A moment hierarchy for spins 3/2 on a sawtooth ring of 7 triangles

All 14 sites have spin s = 3/2. H = Σ J Sᵢ·Sⱼ over 21 bonds:
J = 2 on 1–3, 1–13, 3–5, 5–7, 7–9, 9–11, 11–13
J = 1 on 1–2, 1–14, 2–3, 3–4, 4–5, 5–6, 6–7, 7–8, 8–9, 9–10, 10–11, 11–12, 12–13, 13–14
It has 2.7×10⁸ states and 14 site symmetries. Enclose its ground-state energy E₀.

Bounds are rounded outwards (lower ones down, upper ones up). Gaps and percentages come from the printed bounds.

Luttinger–Tisza. As a matrix, J + diag(μ) ⪰ 0 for μ = 4 on {1,3,5,7,9,11,13} and 0.5 on {2,4,6,8,10,12,14}. Then H + ½Σ μSᵢ² is a sum of squares, and E₀ ≥ −½Σ μ s(s+1) = −½(7×4×3.75 + 7×0.5×3.75) ≥ −59.063. With s² instead, unentangled states have ⟨H⟩ ≥ −35.438.

Or split H into solvable pieces and their symmetry images, and add up the minima. S(A) sums the spins on the sites A:
  0.5 S₁·S(3,13) ≥ −0.5×(3/2)×(3 + 1) = −3; likewise S₃·S(1,5), S₅·S(3,7), S₇·S(5,9), S₉·S(7,11), S₁₁·S(9,13) and S₁₃·S(1,11)
  0.5 S(1,2,3)² ≥ 0.5×(1/2)×(3/2) = 0.375 [7 images]
Pairs in several pieces get their full J: 1 + 2×0.5 = 2 on 1–3 (and pairs equivalent by symmetry). Subtract the squares' s(s+1) terms, 10.5×3.75 = 39.375. So E₀ ≥ −7×3 + 7×0.375 − 39.375 = −57.75. Luttinger–Tisza's optimum would make 0.5 S₁·S(3,13) ≈ −3.28, below its minimum.

From above, couple spins of sizes a and b to c (a ⊗ b → c), step by step. In a coupled state Sᵢ acts as gᵢS(A) (projection theorem), with g = 1 at first. Joining A to B adds the energy K times the product S(A)·S(B), where K = Σ J gᵢgⱼ over the bonds between them:
  Align S(1,12) to 3: g = 1/2.
  Align S(2,13) to 3: g = 1/2.
  Align S(3,6) to 3: g = 1/2.
  Align S(4,8,10) to 9/2: g = 1/3.
  Align S(7,11) to 3: g = 1/2.
  S(7,11) with S₉, 3 ⊗ 3/2 → 3/2: product (3.75 − 12 − 3.75)/2 = −6, K = 2×2×(1/2) = 2, energy −12; g scales by (12 − 6)/3.75 = 8/5 and −3/5.
  S(3,6) with S(7,9,11), 3 ⊗ 3/2 → 9/2: product (24.75 − 12 − 3.75)/2 = 4.5, K = 1×(1/2)×(4/5) = 0.4, energy 1.8; g scales by (12 + 4.5)/24.75 = 2/3 and 1/3.
  S(3,6,7,9,11) with S₅, 9/2 ⊗ 3/2 → 3: product (12 − 24.75 − 3.75)/2 = −8.25, K = 2×(1/3) + 1×(1/3) + 2×(4/15) = 23/15, energy −12.65; g scales by (24.75 − 8.25)/12 = 11/8 and −3/8.
  S(3,5,6,7,9,11) with S₁₄, 3 ⊗ 3/2 → 9/2: product (24.75 − 12 − 3.75)/2 = 4.5, K = 0, energy 0; g scales by (12 + 4.5)/24.75 = 2/3 and 1/3.
  S(1,12) with S(2,13), 3 ⊗ 3 → 2: product (6 − 12 − 12)/2 = −9, K = 2×1×(1/2)×(1/2) + 2×(1/2)×(1/2) = 1, energy −9; g scales by 1/2 and 1/2.
  S(1,2,12,13) with S(3,5,6,7,9,11,14), 2 ⊗ 9/2 → 5/2: product (8.75 − 6 − 24.75)/2 = −11, K = 2×(1/4)×(11/36) + 2×1×(1/4)×(1/3) + 1×(1/4)×(11/36) + 1×(11/45)×(1/4) + 2×(11/45)×(1/4) = 139/240, energy −1529/240; g scales by (6 − 11)/8.75 = −4/7 and 11/7.
  S(1,2,3,5,6,7,9,11,12,13,14) with S(4,8,10), 5/2 ⊗ 9/2 → 2: product (6 − 8.75 − 24.75)/2 = −13.75, K = 1×(1/3)×(121/252) + 1×(−11/28)×(1/3) + 2×1×(1/3)×(121/315) + 2×1×(−121/420)×(1/3) = 88/945, energy −242/189.
So E₀ ≤ −12 + 1.8 − 12.65 − 9 − 1529/240 − 242/189 < −39.501, with S = 2.

Matrix-product states of spin 2 keeping 10, 30, 100 and 300 multiplets (16 s) certify E₀ ≤ −43.374, −44.297, −44.487 and −44.528. From below, minimize ⟨H⟩ over moments that obey ⟨O†O⟩ ≥ 0 for O in a growing span of operators, and two commutator conditions that any ground state meets. Quadratics are Sᵢ·Sⱼ, Sᵢ×Sⱼ and the symmetric traceless tensors SᵢᵃSⱼᵇ (also with i = j). Gaps are relative to the best trial energy, −44.528:
  the identity and the 14 spins, which is Luttinger–Tisza with the best μ (10 moments, <0.1 s): E₀ ≥ −59.063, gap 33%
  + quadratics on the 21 bonds (87 moments, <0.1 s): E₀ ≥ −46.805, gap 5.1%
  + quadratics on 49 pairs within distance 2 (248 moments, 0.2 s): E₀ ≥ −46.522, gap 4.5%
  + quadratics on all 91 pairs (344 moments, 0.5 s): E₀ ≥ −46.301, gap 4.0%
  + ⟨[H, Sᵢ·Sⱼ×Sₖ]⟩ = 0 (344 moments, 0.5 s): E₀ ≥ −46.276, gap 3.9%
  + ⟨[O†, [H, O]]⟩ ≥ 0 (344 moments, 1 s): E₀ ≥ −46.135, gap 3.6%
  + Sᵢ(Sⱼ·Sₖ) and Sᵢ·Sⱼ×Sₖ on connected sites (1092 moments, 3 s): E₀ ≥ −45.363, gap 1.9%
So −3.2403 ≤ E₀/14 ≤ −3.1805. Entanglement gains at least −35.438 + 44.528 = 9.09, and the enclosure's width, 0.835, is 9.2% of that.

The quadratics gain 12.762 in reaching −46.301. That bound falls to −48.128 (14% of the gain lost) without Sᵢ·Sⱼ, falls to −55.464 (72% of the gain lost) without Sᵢ×Sⱼ and falls to −46.315 (under 1% of the gain lost) without the tensors.

Uncertified mean ⟨Sᵢ·Sⱼ⟩ in the last relaxation (trial state in brackets), for 77 of the 91 pairs:
  distance 1: −0.96 (−0.85) on 14 pairs like 1–2, −2.28 (−2.33) on 7 pairs like 1–3
  distance 2: 0.88 (1.05) on 14 pairs like 1–4, 1.08 (1.09) on 7 pairs like 1–5, −0.20 (−0.96) on 7 pairs like 2–4
  distance 3: −0.97 (−1.16) on 14 pairs like 1–6, −0.35 (−0.36) on 7 pairs like 1–7
  distance 4: 0.90 (1.18) on 7 pairs like 1–8
The pieces' gap of 30% arises as the trial state's unrounded correlations give 0.5 S₁·S(3,13) ≈ −2.33 against −3 and 0.5 S(1,2,3)² ≈ 1.6 against 0.375.

With ⟨H⟩ at most the trial energy, quadratics and commutators certify that in any ground state ⟨Sᵢ·Sⱼ⟩, averaged over the 14 pairs like 1–2, is in [−1.5, −0.55], out of [−3.75, 2.25]. Likewise S(S+1) ≤ 81.9, so the total spin is at most 8.